Ground state of a quantum tree with eight Dirichlet ends

The wires are AB, AC, AD, DE, DF, FG, FH, FI, CO, CO, EO, EO, GO, GO, IO, IO of length 1. On each, the Hamiltonian is −d²/dx². At an end marked O, ψ = 0. At the vertices A to I, ψ is continuous and its outgoing slopes add up to zero. Bound the lowest level λ₁.

Bounds are rounded outwards (lower ones down, upper ones up), and the tabulated energies are rounded up. Gaps come from the printed bounds.

The total length is 16, and cutting AB or FH would isolate a part from O, so rearrangement onto an interval with one free end gives λ₁ ≥ π²/1024 ≥ 0.00963.

The torsion function w solves −w″ = 1. Its vertex values, named after the vertices, obey Σ(own − neighbour's)/ℓ = Σℓ/2, summed over a vertex's wires, of lengths ℓ:

6A − 2B − 2C − 2D = 3
−2A + 2B = 1
−2A + 6C = 3
−2A + 6D − 2E − 2F = 3
−2D + 6E = 3
−D + 4F − G − H − I = 2
−2F + 6G = 3
−2F + 2H = 1
−2F + 6I = 3

So (A, B, C, D, E, F, G, H, I) = (573, 659, 277, 525, 261, 483, 247, 569, 247)/172.

wire | ℓ | w, with x from the first end | maximum | ∫w | ∫w²
AB | 1 | 573/172 + x − x²/2 | 3.831 at B | 3.665 | 13.452
AC | 1 | 573/172 − 105x/86 − x²/2 | 3.331 at A | 2.554 | 6.772
AD | 1 | 573/172 + 19x/86 − x²/2 | 3.356 at x = 19/86 | 3.275 | 10.735
DE | 1 | 525/172 − 89x/86 − x²/2 | 3.052 at D | 2.368 | 5.806
DF | 1 | 525/172 + 11x/43 − x²/2 | 3.085 at x = 11/43 | 3.014 | 9.088
FG | 1 | 483/172 − 75x/86 − x²/2 | 2.808 at F | 2.205 | 5.022
FH | 1 | 483/172 + x − x²/2 | 3.308 at H | 3.141 | 9.891
FI | 1 | 483/172 − 75x/86 − x²/2 | 2.808 at F | 2.205 | 5.022
CO | 1 | 277/172 − 191x/172 − x²/2 | 1.610 at C | 0.889 | 1.007
CO | 1 | 277/172 − 191x/172 − x²/2 | 1.610 at C | 0.889 | 1.007
EO | 1 | 261/172 − 175x/172 − x²/2 | 1.517 at E | 0.842 | 0.902
EO | 1 | 261/172 − 175x/172 − x²/2 | 1.517 at E | 0.842 | 0.902
GO | 1 | 247/172 − 161x/172 − x²/2 | 1.436 at G | 0.801 | 0.815
GO | 1 | 247/172 − 161x/172 − x²/2 | 1.436 at G | 0.801 | 0.815
IO | 1 | 247/172 − 161x/172 − x²/2 | 1.436 at I | 0.801 | 0.815
IO | 1 | 247/172 − 161x/172 − x²/2 | 1.436 at I | 0.801 | 0.815

For a positive function, the least value of −w″/w is a lower bound (Barta), so λ₁ ≥ 1/max w ≥ 0.2610. As a trial state, w gives λ₁ ≤ ∫w/∫w² ≈ 29.09/72.87, at most 0.3993.

Grounding one more vertex (ψ = 0 there) gives a lowest level of at most λ₂. The new torsion function peaks at 2.670 for A, 2.978 for B, 3.110 for C, 2 for D, 155/46 for E, 3.016 for F, 3.640 for G, 3.494 for H and 3.640 for I. With D grounded it has A = 3/2, B = 2, C = 1, E = 1/2, F = 3/2, G = 1, H = 2, I = 1 and peaks at B and at H, so Barta gives λ₂ ≥ 0.500.

With more digits, the energy of w is 29.095/72.870 ≈ 0.39927, and its variance is 16/72.870 − 0.39927² ≈ 0.06015. Temple's bound is 0.39927 − 0.06015/(0.5 − 0.39927), which leaves nothing. Each further step solves −v″ = w and replaces w by v. The table gives its energy and variance, and Temple's bound both with λ₂ ≥ 0.5 and with λ₂ ≥ 0.735, which an exact count of levels proves.

step | upper | variance | lower, with 0.5 | with 0.735 | smaller gap/upper | time so far
1 | 0.3993 | 0.06015 | no bound | 0.2201 | 45% | <1 ms
2 | 0.38042 | 0.00116 | 0.3707 | 0.3771 | 0.87% | 2 ms
3 | 0.379163 | 0.0001368 | 0.37803 | 0.37877 | 0.10% | 4 ms
4 | 0.378906 | 3.25×10⁻⁵ | 0.378637 | 0.378814 | 0.024% | 6 ms